A lower bound from overlapping impurity models for p-xylylene in the Hubbard model

The molecule is C₈H₈, with the SMILES C=C1C=CC(=C)C=C1. Its eight carbons, numbered in that order, have one π orbital each, and the eight bonds are 1–2–3–4–5–6, 7–8, 2–8 and 5–7. The Hamiltonian is H = −t Σ hᵢⱼ + U Σ nᵢ↑nᵢ↓, where hᵢⱼ = Σσ (c†ᵢσ cⱼσ + h.c.) hops along a bond. Here t = 1 and U = 1, so energies are in units of t.

We bound E₀, the lowest energy of this finite lattice model with eight π electrons, by writing H as small impurity models plus free electrons.

Bounds are rounded outwards (lower ones down, upper ones up). Gaps and their percentages come from the printed numbers.

The Hückel levels are ±2.170, ±1.481, ±1 and ±0.311, so eight free electrons close a shell below a gap of 0.622. The best determinant found gives −7.9247 and a Lanczos vector of spin 0 over 4900 determinants gives E₀ ≤ −8.1060. The difference, 0.1813, serves as the correlation energy.

Let P be the spin-summed density matrix of free electrons at a temperature τ. For τ = 0.2, the best of seven tried for single atoms, the chemical potential is 0.00 and the occupations, each rounded from its full value, are over 1.99 (×2), 1.99, 1.65, 0.35, 0.01 and under 0.01 (×2). In P, atom i is tied to just one other orbital, its bath fᵢ ∝ Σ Pᵢⱼcⱼ over j ≠ i. Since n↑n↓ = 0.5(n − 1)² + 0.5(n − 1), we take from H, for each atom, the two-orbital piece 0.5(nᵢ − 1)² − vΣσ(c†ᵢσfᵢσ + h.c.), with fᵢ normalized. What remains has no interaction, and the lowest energies of all the parts add up to a lower bound, although the fᵢ overlap. A piece's lowest energy is 0.25 − √(0.0625 + 4v²). Below, fᵢ is row i of 100P, rounded and without its smallest entries, for the first of the equivalent atoms; v is tuned; and the slack is the piece's mean in the symmetry-averaged trial state less its bound.

atoms | fᵢ ∝ | v | energy ≥ | slack
1, 6 | 69c₂ + 26c₆ − 20c₄ − 20c₇ | 0.13 | −0.1107 | 0.051
2, 5 | 69c₁ + 48c₃ + 48c₈ − 14c₅ | 0.5 | −0.7808 | 0.021
3, 4, 7, 8 | 76c₄ + 48c₂ − 22c₇ − 20c₆ | 0.34 | −0.4745 | 0.024

The 8 pieces add up to at least −3.681. H's one-body matrix less theirs has eigenvalues e = ±1.3723, ±0.6992, ±0.2961 and ±0.0034, and the remainder is Σ e(n − 1) over those orbitals. With 8 electrons Σ e(n − 1) is at least −4.742, so E₀ ≥ −4.742 − 3.681 = −8.423. The 8 pieces' slacks add up to 0.240, which is 76% of the 0.317 between this and the upper bound. The pieces take so much hopping that the gap at the Fermi level shrinks from 0.622 to 0.0068 in the remainder.

With P unrounded, τ sets how far the baths reach. A piece can also be a bond with its baths (orthogonalized to it and each other), any one-body terms and tuned shares of U. Each bound is found and verified in about 0.04 s for atoms and 0.2 s for bonds, and gaps are shares of the correlation energy.

τ | neighbours' share of Σ Pᵢⱼ², i ≠ j | E₀ ≥ from 8 atoms | gap | E₀ ≥ from 8 bonds | gap
0.1 | 85% | −8.4632 | 197% | −8.1726 | 37%
0.2 | 90% | −8.4132 | 169% | −8.1871 | 45%
0.3 | 93% | −8.4242 | 176% | −8.1844 | 43%
0.5 | 96% | −8.5339 | 236% | −8.1812 | 41%
0.7 | 98% | −8.6275 | 288% | −8.1854 | 44%
1 | 99% | −8.7073 | 332% | −8.2050 | 55%
2 | 99.9% | −8.7944 | 380% | −8.2404 | 74%

At τ = 0.1, the 10 connected triples with their baths (up to six orbitals, 7.0 s) give E₀ ≥ −8.1228, a gap of 9.3%. Without baths, the bounds and gaps are −9.9248 (1003%) for atoms, −9.2632 (638%) for bonds, −8.7832 (374%) for triples and −8.2899 (101%) for connected sets of four. At best, −8.1228 ≤ E₀ ≤ −8.1060. At other U, the best of those temperatures give:

U | best determinant | E₀ ≤ | τ | E₀ ≥ from atoms | gap | τ | E₀ ≥ from bonds | gap
0.5 | −8.9247 | −8.9704 | 0.1 | −9.0752 | 229% | 0.1 | −8.9903 | 44%
2 | −6.098 | −6.631 | 0.5 | −7.323 | 130% | 0.7 | −6.804 | 32%
4 | −3.709 | −4.560 | 1 | −5.650 | 128% | 1 | −4.841 | 33%
8 | −1.961 | −2.602 | 2 | −3.612 | 158% | 2 | −2.843 | 38%